Temple's bound for LiH₅⁷⁺ as a piece of the triangular lattice

Nuclei 1–6, of charges 1, 3, 1, 1, 1, 1, are fixed in the xy plane at (0,2), (2,0), (2,2), (3,1), (4,2) and (6,2), with x in units of 0.4 and y in units of 0.4√3. An electron in ℝ³, at distances r₁, …, r₆ from them, has H = −½Δ − 1/r₁ − 3/r₂ − 1/r₃ − 1/r₄ − 1/r₅ − 1/r₆ in atomic units. We enclose its ground energy E from a trial function's mean ⟨H⟩ and variance σ².

Bounds are rounded outwards (lower ones down, upper ones up), and gaps come from the printed numbers. Each basis's ⟨H⟩ and Eckart's numerator are rounded up, and ρ and Eckart's denominator down.

The point group is Cs, and no two sites are equivalent. The distances, which the sums use unrounded, are
site | to 1 | to 2 | to 3 | to 4 | to 5 | to 6 | others' charge/distance, summed | ⟨H⟩ in its 1s orbital
1 | 0 | 1.6 | 0.8 | 1.39 | 1.6 | 2.4 | 4.89 | −4.55
2 | 1.6 | 0 | 1.39 | 0.8 | 1.6 | 2.12 | 3.69 | −8.16
3 | 0.8 | 1.39 | 0 | 0.8 | 0.8 | 1.6 | 6.54 | −5.29
4 | 1.39 | 0.8 | 0.8 | 0 | 0.8 | 1.39 | 7.69 | −5.71
5 | 1.6 | 1.6 | 0.8 | 0.8 | 0 | 0.8 | 6.25 | −5.12
6 | 2.4 | 2.12 | 1.6 | 1.39 | 0.8 | 0 | 4.43 | −4.23

The ground state has no node, so the group leaves it unchanged, and all trial functions below are invariant too. If ρ is at most the next level of that symmetry, then ⟨(H−E)(H−ρ)⟩ ≥ 0, so E ≥ ⟨H⟩ − σ²/(ρ − ⟨H⟩) once ⟨H⟩ < ρ. Birman–Schwinger with N Sturmian shells on each of the 6 sites and a bounded tail certifies these floors under the first three such levels:
N | lowest | second | third | time
2 | −11.1 | −7.45 | −6.26 | 30 ms
4 | −8.95 | −6.57 | −5.08 | 40 ms
6 | −8.60 | −6.43 | −5.02 | 0.1 s
8 | −8.51 | −6.38 | −5.01 | 0.5 s
10 | −8.465 | −6.363 | −4.998 | 2.2 s
So take ρ = −6.37.

As a first trial function u, add up
2e^(−r₂²) + 10e^(−8r₂²);
e^(−8r₃²);
2e^(−r₄²) + 2e^(−8r₄²);
−e^(−r₅²) + e^(−8r₅²).
With T = −½Δ and V = T − H, normalized u has ⟨T⟩ = 3.83, ⟨V⟩ = 11.87, ‖Tu‖² = 51.8, 2⟨Tu,Vu⟩ = 157.3 and ⟨V²⟩ = 195.2. So ⟨H⟩ is in [−8.05, −8.04] and σ² = ‖Hu‖² − ⟨H⟩² ≈ 51.8 − 157.3 + 195.2 − 64.7, from unrounded integrals, is at most 25.0, which gives E ≥ −8.05 − 25.0/1.67 ≥ −23.1.

Now give each site Gaussians with exponents 0.2×2.5ʲ, j = 0–31 for s, 1–10 for p, 1–6 for d and 2–4 for f, and keep their combinations of that symmetry; the interval integrals take 17 s. Temple uses the Ritz vector, and Lehmann's bound is Temple's maximized over the basis, which grows in j or in angular momentum, whichever gives the smaller σ². The split is the percentage of σ² within 0.04 of a site, from 0.04 to 0.4, and beyond 0.4 (uncertified).
basis | size | ⟨H⟩ | σ² ≤ | split | Temple | Lehmann | its gap/(−E)
s, j≤3 | 24 | −8.027 | 16.7 | 37/54/9 | −18.11 | −11.73 | 44%
s, j≤6 | 42 | −8.373 | 13.4 | 85/14/1 | −15.07 | −10.00 | 19%
s, j≤10 | 66 | −8.384 | 2.99 | 88/6/6 | −9.87 | −9.06 | 8.0%
s, j≤15 | 96 | −8.384 | 0.630 | 44/26/30 | −8.70 | −8.67 | 3.4%
sp, j≤15 | 216 | −8.4175 | 0.292 | 93/3/4 | −8.561 | −8.501 | 0.99%
sp, j≤20 | 246 | −8.4175 | 0.0470 | 59/17/24 | −8.441 | −8.440 | 0.27%
sp, j≤25 | 276 | −8.41758 | 0.0222 | 14/36/50 | −8.4285 | −8.4273 | 0.12%
spd, j≤25 | 384 | −8.41839 | 0.00383 | 75/8/17 | −8.4203 | −8.4202 | 0.022%
spd, j≤31 | 420 | −8.418393 | 0.00120 | 19/27/54 | −8.41898 | −8.41889 | 0.0059%
spdf, j≤31 | 492 | −8.418415 | 0.000408 | 50/18/32 | −8.41862 | −8.41859 | 0.0021%
In the last row Temple's bound is 0.000408/2.05 ≈ 0.00020 under ⟨H⟩, and beats the Sturmian floor −8.465.

Raising the top exponent from 186265 to 1.8×10⁷ divides σ² by 6.2 and lifts Temple's bound by 0.12, while the unrounded ⟨H⟩ moves by 6×10⁻⁸. A missing cusp costs variance in proportion to (charge × ψ)² at the site. The best ψ has |ψ| = 0.085 at {1}, |ψ| = 2.7 at {2}, |ψ| = 0.25 at {3}, |ψ| = 0.71 at {4}, |ψ| = 0.17 at {5} and |ψ| = 0.034 at {6}, which, counting every site, predicts shares of <1%, 99%, <1%, 1%, <1% and <1%; within 0.04 of the sites, the row sp, j≤15 has <1%, 99%, <1%, 1%, <1% and <1%. In the row s, j≤6, Lehmann's vector cuts Temple's error, measured from −8.418415, 4.2-fold although only 36% of it is the wanted state; 63% is the last row's second Ritz state, at −6.34.

Leaving out some of the 492 functions moves the two unrounded bounds as follows:
left out | ⟨H⟩ rises by | Lehmann falls by
j>10 | 5.1×10⁻⁵ | 0.26
exponents up to 0.5 | 0.00011 | 0.00047
p | 0.0011 | 0.020
d | 0.00049 | 0.0049
f | 2.2×10⁻⁵ | 0.00030
those on {1} | 7.2×10⁻⁵ | 0.0012
those on {2} | 0.36 | 0.22
those on {3} | 0.00057 | 0.0023
those on {4} | 0.0055 | 0.034
those on {5} | 0.00027 | 0.0013
those on {6} | 1.1×10⁻⁵ | 0.00022

With ρ = −7.45 from N = 2, Temple's last gap would be 0.00042 in place of 0.00020. Lehmann's method with two levels under ρ = −5 gives E ≥ −8.41852. Its floor for the second level of this symmetry, with the second Ritz value, puts that level in [−6.34172, −6.34160], which is [2.07669, 2.07692] above E. By Eckart's inequality, at most (⟨H⟩ − E)/(ρ − E) ≤ 0.00011/2.04 ≤ 5.4×10⁻⁵ of the last Ritz vector's squared norm lies outside the true state. Altogether −8.41852 ≤ E ≤ −8.418415.